Which solvable potential comes closest to a Navarro–Frenk–White halo?

In the continuum in three dimensions, H = −½∇² + V(r) (ħ = 1, unit mass), with V(r) = −0.5 ln(1 + r)/r. With n radial nodes, bound the levels (n = 0, ℓ = 1), (n = 1, ℓ = 0), (n = 0, ℓ = 2) and (n = 1, ℓ = 1) by pointwise comparison with solvable potentials. Errors, in brackets, are relative to the binding energy.

Bounds are rounded outwards (lower ones down, upper ones up). Errors and the gap come from the printed numbers.

Let U be V plus the centrifugal term. If U − W ≥ c everywhere, min–max puts each level above c plus W's level, and U − W ≤ c puts it below. Each c is proved in interval arithmetic, for rounded parameters. Only some of the forms tried are listed. On each side the last is the best, leaving aside any that barely improves on a simpler one. Errors are measured from the middle of the node count's interval.

For n = 0, ℓ = 1, U = −0.5 ln(1 + r)/r + 1/r², and a validated node count gives −0.101716 < E < −0.101715.
- The Coulomb form, W = ½[s(s − 1)/r² − b/r], has the level ½[−b²/(2n + 2s)²]. With s = 2 and b = 1.18: W = 1/r² − 0.59/r and U − W ≥ −0.06428, tightest at r ≈ 6.8. Adding ½[−(1.18/4)²] ≈ −0.04351 gives E ≥ −0.1078 (6.0%).
- The Pöschl–Teller form, W = ½[α²s(s − 1)/sinh²(αr) − α²b(b + 1) sech²(αr)], has the level ½[−α²(b − s − 2n)²] if b > s + 2n. With α = 0.13, s = 1.66 and b = 3.16: W = 0.00925782/sinh²(0.13r) − 0.11108032 sech²(0.13r) and U − W ≥ −0.08451, tightest at r ≈ 3.8 and 10. Adding ½[−(0.13·1.5)²] ≈ −0.01901 gives E ≥ −0.1036 (1.9%).
- From below, the search found no gain from moving s away from 2 in the Coulomb form.
- Pöschl–Teller, with α = 0.071, s = 2 and b = 8.07: W = 0.005041/sinh²(0.071r) − 0.18448774545 sech²(0.071r) and U − W ≤ 0.00004, tightest at r ≈ 8.2 and ∞. Adding ½[−(0.071·6.07)²] ≈ −0.09287 gives E ≤ −0.0928 (8.8%).
- Kratzer, with s = 3.31 and b = 2.89: W = 3.82305/r² − 1.445/r and U − W ≤ 0.0005, tightest at r ≈ 6.5 and ∞. Adding ½[−(2.89/6.62)²] ≈ −0.09529 gives E ≤ −0.0947 (6.9%).
- The trigonometric Rosen–Morse form, W = ½[s(s − 1)α²/sin²(αr) − bα cot(αr)], has the level ½[−b²/(2n + 2s)² + α²(n + s)²] inside a wall at π/α. With α = 0.073, s = 2.41 and b = 1.46: W = 0.00905423745/sin²(0.073r) − 0.05329 cot(0.073r) and U − W ≤ −0.070643, tightest at r ≈ 4.2 and 10. Adding ½[0.17593² − (1.46/4.82)²] ≈ −0.030400 gives E ≤ −0.10104 (0.66%).
The gap is 2.5%. This is how far the two best curves lie from U:
r | 2.9 | 5 | 8 | 12 | 17
probability inside r | 2% | 15% | 50% | 86% | 98%
Pöschl–Teller, below | 0.00330 | 0.00104 | 0.00063 | 0.00079 | 0.00772
trigonometric Rosen–Morse, above | 0.00222 | 0.00014 | 0.00021 | 0.00022 | 0.00278

For n = 1, ℓ = 0, U = −0.5 ln(1 + r)/r, and a validated node count gives −0.08835 < E < −0.08834.
- Coulomb, with s = 1 and b = 1.18: W = −0.59/r and U − W ≥ −0.06428, tightest at r ≈ 6.8. Adding ½[−(1.18/4)²] ≈ −0.04351 gives E ≥ −0.1078 (22%).
- Pöschl–Teller, with α = 0.15, s = 0.78 and b = 3.65: W = −0.0019305/sinh²(0.15r) − 0.190940625 sech²(0.15r) and U − W ≥ −0.08688, tightest at r ≈ 1.4 and 12. Adding ½[−(0.15·0.87)²] ≈ −0.00852 gives E ≥ −0.0954 (8.0%).
- Kratzer, with s = 2.98 and b = 2.92: W = 2.9502/r² − 1.46/r and U − W ≤ 0, tightest at r ≈ 6.8 and ∞. Adding ½[−(2.92/7.96)²] ≈ −0.06728 gives E ≤ −0.0672 (24%).
- Pöschl–Teller, with α = 0.05, s = 1 and b = 10.5: W = −0.1509375 sech²(0.05r) and U − W ≤ 0.00054, tightest at r ≈ 12 and ∞. Adding ½[−(0.05·7.5)²] ≈ −0.07031 gives E ≤ −0.0697 (21%).
- Trigonometric Rosen–Morse, with α = 0.084, s = 1.49 and b = 1.16: W = 0.0025757928/sin²(0.084r) − 0.04872 cot(0.084r) and U − W ≤ −0.07942, tightest at r ≈ 1.9 and 14. Adding ½[0.20916² − (1.16/4.98)²] ≈ −0.00525 gives E ≤ −0.0846 (4.2%).

For n = 0, ℓ = 2, U = −0.5 ln(1 + r)/r + 3/r², and a validated node count gives −0.073020 < E < −0.073019.
- Coulomb, with s = 3 and b = 1.59: W = 3/r² − 0.795/r and U − W ≥ −0.0407, tightest at r ≈ 11. Adding ½[−(1.59/6)²] ≈ −0.03511 gives E ≥ −0.0759 (3.9%).
- Pöschl–Teller, with α = 0.077, s = 2.37 and b = 4.67: W = 0.00962543505/sinh²(0.077r) − 0.07849669905 sech²(0.077r) and U − W ≥ −0.058042, tightest at r ≈ 7.5 and 16. Adding ½[−(0.077·2.3)²] ≈ −0.015682 gives E ≥ −0.07373 (0.97%).
- Pöschl–Teller, with α = 0.048, s = 3 and b = 10.7: W = 0.006912/sinh²(0.048r) − 0.14421888 sech²(0.048r) and U − W ≤ 0.00067, tightest at r ≈ 13. Adding ½[−(0.048·7.7)²] ≈ −0.06830 gives E ≤ −0.0676 (7.4%).
- Kratzer, with s = 4.51 and b = 3.38: W = 7.91505/r² − 1.69/r and U − W ≤ 0.00009, tightest at r ≈ 11 and ∞. Adding ½[−(3.38/9.02)²] ≈ −0.07021 gives E ≤ −0.0701 (4.0%).
- Trigonometric Rosen–Morse, with α = 0.039, s = 3.51 and b = 1.95: W = 0.00670008105/sin²(0.039r) − 0.038025 cot(0.039r) and U − W ≤ −0.043624, tightest at r ≈ 17. Adding ½[0.13689² − (1.95/7.02)²] ≈ −0.029211 gives E ≤ −0.07283 (0.26%).

For n = 1, ℓ = 1, U = −0.5 ln(1 + r)/r + 1/r², and a validated node count gives −0.066972 < E < −0.066971.
- Coulomb, with s = 2 and b = 1.59: W = 1/r² − 0.795/r and U − W ≥ −0.0407, tightest at r ≈ 11. Adding ½[−(1.59/6)²] ≈ −0.03511 gives E ≥ −0.0759 (13%).
- Pöschl–Teller, with α = 0.087, s = 1.51 and b = 5: W = 0.00291444345/sinh²(0.087r) − 0.113535 sech²(0.087r) and U − W ≥ −0.06108, tightest at r ≈ 4.0 and 18. Adding ½[−(0.087·1.49)²] ≈ −0.00840 gives E ≥ −0.0695 (3.8%).
- Pöschl–Teller, with α = 0.037, s = 2 and b = 12.9: W = 0.001369/sinh²(0.037r) − 0.122737695 sech²(0.037r) and U − W ≤ 0.00005, tightest at r ≈ 17 and ∞. Adding ½[−(0.037·8.9)²] ≈ −0.05422 gives E ≤ −0.0541 (19%).
- Kratzer, with s = 3.83 and b = 3.28: W = 5.41945/r² − 1.64/r and U − W ≤ 0, tightest at r ≈ 9.7 and ∞. Adding ½[−(3.28/9.66)²] ≈ −0.05765 gives E ≤ −0.0576 (14%).
- Trigonometric Rosen–Morse, with α = 0.045, s = 2.54 and b = 1.72: W = 0.003960495/sin²(0.045r) − 0.0387 cot(0.045r) and U − W ≤ −0.049355, tightest at r ≈ 4.4 and 20. Adding ½[0.1593² − (1.72/7.08)²] ≈ −0.016821 gives E ≤ −0.06617 (1.2%).

By these comparisons, the step from (n = 0, ℓ = 1) up to (n = 1, ℓ = 0) is between 0.005 and 0.019, which proves their order.